Model of an ion on its second red and first blue sidebands with a Kerr term: lowest level of a sector

A doublet (σz = ±1, σ₊ = σ₋† = |↑⟩⟨↓|) couples to an untruncated oscillator a. In units of a's quantum,
H = a†a + 1.5σz + 0.02a†²a² + 0.2(a²σ₊ + a†²σ₋) + 0.2(a†σ₊ + aσ₋).
Enclose the lowest energy E among the states that H connects to |0,↓⟩ (no quanta).

Bounds are rounded outwards (lower ones down, upper ones up). Gaps, misses and percentage errors come from the printed numbers.

a²σ₊ annihilates |0,↓⟩, and a†σ₊ and a†²σ₋ alternately generate |0,↓⟩, |1,↑⟩, |3,↓⟩, |4,↑⟩, |6,↓⟩, …. In this chain d(n) = ⟨n|H|n⟩ and β(n) = ⟨n−1|H|n⟩², counting sites from 0.
|3j,↓⟩: d(2j) = 3j − 1.5 + 0.02(3j)(3j−1) = 0.18j² + 2.94j − 1.5, β(2j) = 0.04(3j)(3j−1).
|3j+1,↑⟩: d(2j+1) = (3j+1) + 1.5 + 0.02(3j+1)(3j) = 0.18j² + 3.06j + 2.5, β(2j+1) = 0.04(3j+1).
Thus d = −1.5, 2.5, 1.62, 5.74, 5.1, 9.34, 8.94, 13.3, … and β = 0, 0.04, 0.24, 0.16, 1.2, 0.28, 2.88, 0.4, ….

For any weight q > 0, a link can lower the energy by at most qψ(n)² + (β/q)ψ(n−1)², by a completed square. So H ≥ diag R, with R(n) = d(n) − q(n) − β(n+1)/q(n+1) and q(0) = 0. The weights q(2j) = 3j and q(2j+1) = 1.25(3j+1) give
R(2j) = 0.18j² + 2.94j − 1.5 − 3j − 0.032 = 0.18j² − 0.06j − 1.532,
R(2j+1) = 0.18j² + 3.06j + 2.5 − 1.25(3j+1) − 0.04(3j+2) = 0.18j² − 0.81j + 1.17.
So R = −1.532, 1.17, −1.412, 0.54, −0.932, … and E ≥ R(0) = −1.532.

Now keep sites 0 to 3 exact. For the tail, q(2j) = 3j and q(2j+1) = 3j+1 give
R(2j) = 0.18j² + 2.94j − 1.5 − 3j − 0.04 = 0.18j² − 0.06j − 1.54,
R(2j+1) = 0.18j² + 3.06j + 2.5 − (3j+1) − 0.04(3j+2) = 0.18j² − 0.06j + 1.42.
Beyond site 3, R(n) ≥ R(4) = −0.94 ≥ x = −1.5103, so there the pivots of H − x, eliminated inwards by p(n) = d(n) − x − β(n+1)/p(n+1), are at least q(n). From q(4) = 6, rounding down:
p(3): 7.2503 − 1.2/6 → 7.0503
p(2): 3.1303 − 0.16/7.0503 → 3.1076
p(1): 4.0103 − 0.24/3.1076 → 3.933
p(0): 0.0103 − 0.04/3.933 → 0.0001
All are positive, so E ≥ −1.5103. The state ψ = (100, −5, 1) has Σψ² = 10026 and Σdψ² = −15000 + 62.5 + 1.62 = −14935.88, and the links subtract 2(500√0.04 + 5√0.24) ≥ 204.8, so ⟨H⟩ ≤ (−14935.88 − 204.8)/10026 ≤ −1.5101.

The coupling lowers the level by S = d(0) − E ≈ 0.0102. Each row is a separate certificate, whose pivots keep more digits than the worked ones.
last site kept | lower (pivots) | upper (chain cut there) | gap/S | time
1 | −1.51018 | −1.50997 | 0.021 | 4 ms
2 | −1.5101717 | −1.5101690 | 2.6e-4 | 4 ms
3 | −1.510170516 | −1.510170475 | 4.0e-6 | 4 ms

The bound −1.532 misses by 214% of S, of which 32% is ⟨R⟩ − R(0) and 68% the dropped squares. Uncertified, ⟨a†a⟩ ≈ 0.00277 and ⟨σz⟩ ≈ −0.995.

Second-order perturbation theory about site 0 gives −1.5 − 0.04/4 ≈ −1.51000000, which is too high by 1.7% of S. Fourth order adds (0.04/4²)(0.04/4 − 0.24/3.12) ≈ −0.00016731, and the sum, −1.51016731, is too high by 0.031% of S.

With the couplings scaled by λ, new round weights, and the miss and S taken from each row's upper bound:
λ | bound from the least R | E | its miss/S
0.25 | −1.502000 | [−1.500626, −1.500625] | 220%
0.5 | −1.50800 | [−1.50252, −1.50251] | 219%
1.5 | −1.5720 | [−1.5234, −1.5233] | 209%
2 | −1.6280 | [−1.5429, −1.5428] | 199%
3 | −1.860 | [−1.607, −1.606] | 240%